The second electron miniband of a CdZnSe/ZnSe superlattice with three layers in 9.2 nm

At zero in-plane momentum, an electron's envelope u(z) has H = −(d/dz) p (d/dz) + V, with p = (38.1/m) meV nm² for a relative mass m. These model layers repeat without end:

layer | material | d (nm) | V (meV) | m
1 | ZnSe | 1.2 | 250 | 0.16
2 | Cd0.3Zn0.7Se | 6 | 0 | 0.14
3 | Cd0.15Zn0.85Se | 2 | 120 | 0.15

Enclose miniband 2 for all Bloch vectors, in meV.

All bounds are rounded outwards (lower ones down, upper ones up). Widths, gaps and percentages come from the printed bounds.

A free (Neumann) cut lets u jump, so it can only lower the levels. A hard (Dirichlet) one forces u = 0, and can only raise them. Neither leaves any dependence on the Bloch vector. Cutting all three interfaces leaves boxes with levels V + p(jπ/d)², from j = 0 if free and j = 1 if hard. Here p ≈ 238.1, 272, 254 and pπ²/d² ≈ 1632, 74.6, 627. Rounded outwards, the free levels start 0, 74, 120 and the hard ones 75, 299, 672.

Each level is certified by a count. A layer's solution with end values u and w gives ⟨H − E⟩ = a(u² + w²) − 2buw, where q = √(|E − V|/p), a = pq cot qd and b = pq/sin qd (hyperbolic if E < V). Adding these forms gives an exact Schur complement, a cyclic matrix in which neighbouring interfaces couple by −b (the last by +b if u is antiperiodic). So the levels below E number Σ ⌊qd/π⌋, over layers with E > V, plus that matrix's negative pivots (Wittrick–Williams).

By Floquet theory the bottom of miniband 2 is the second antiperiodic level. At E = 114.7, with p and q unrounded in the later columns:

layer | E − V | q | qd | a | b
1 | −135.3 | 0.7538 | 0.905 | 249.818 | 173.755
2 | 114.7 | 0.6492 | 3.895 | 188.267 | −258.185
3 | −5.3 | 0.1445 | 0.289 | 130.514 | 125.250

From the interface before layer 1, the diagonal is 380.332, 438.085, 318.781 and the corner entry 125.250. These rounded entries have pivots 380, 359, 0.20, of the same signs as the exact ones, so the count is 1 + 0 = 1 and the bottom is above 114.7.

The top of miniband 2 is the second periodic level. At E = 151.7:

layer | E − V | q | qd | a | b
1 | −98.3 | 0.6425 | 0.771 | 236.283 | 180.060
2 | 151.7 | 0.7466 | 4.480 | 48.158 | −208.814
3 | 31.7 | 0.3533 | 0.707 | 105.128 | 138.216

From the interface before layer 1, the diagonal is 341.411, 284.441, 153.286 and the corner entry −138.216. These rounded entries have pivots 341, 189, −0.17, of the same signs as the exact ones, so the count is 1 + 1 = 2 and the top is below 151.7.

Bisecting on the same count gives the levels for each choice of cut:

cut at | bottom ≥ | top ≤ | excess over the last row's width | time
every interface | 74 | 299 | 509% | –
middle of layer 1 only | 113.1 | 156.6 | 18% | 49 ms on average
middle of layer 2 only | 40 | 158 | 219% | –
middle of layer 3 only | 111.8 | 163.2 | 39% | –
no cut | 114.73 | 151.67 | – | 39 ms

The free cut in layer 1 loses about 1.6 at the bottom. Adding γu² just after it and subtracting γu² just before it changes nothing in the uncut crystal, but makes the bound 114.29 at γ = 19, 114.73 at γ = 39 and 112.62 at γ = 78 meV nm. These γ are chosen from the uncut crystal's edge state, as about half, once and twice its p(du/dz)/u ≈ 39.0 there.

With no cut, the bottom is also at most 114.74 and the top at least 151.66, so the width lies in [36.92, 36.94]. Miniband 1 ends in [38.64, 38.65], so the gap below lies in [76.08, 76.10]. Miniband 3 starts in [222.32, 222.33], so the gap above lies in [70.65, 70.67].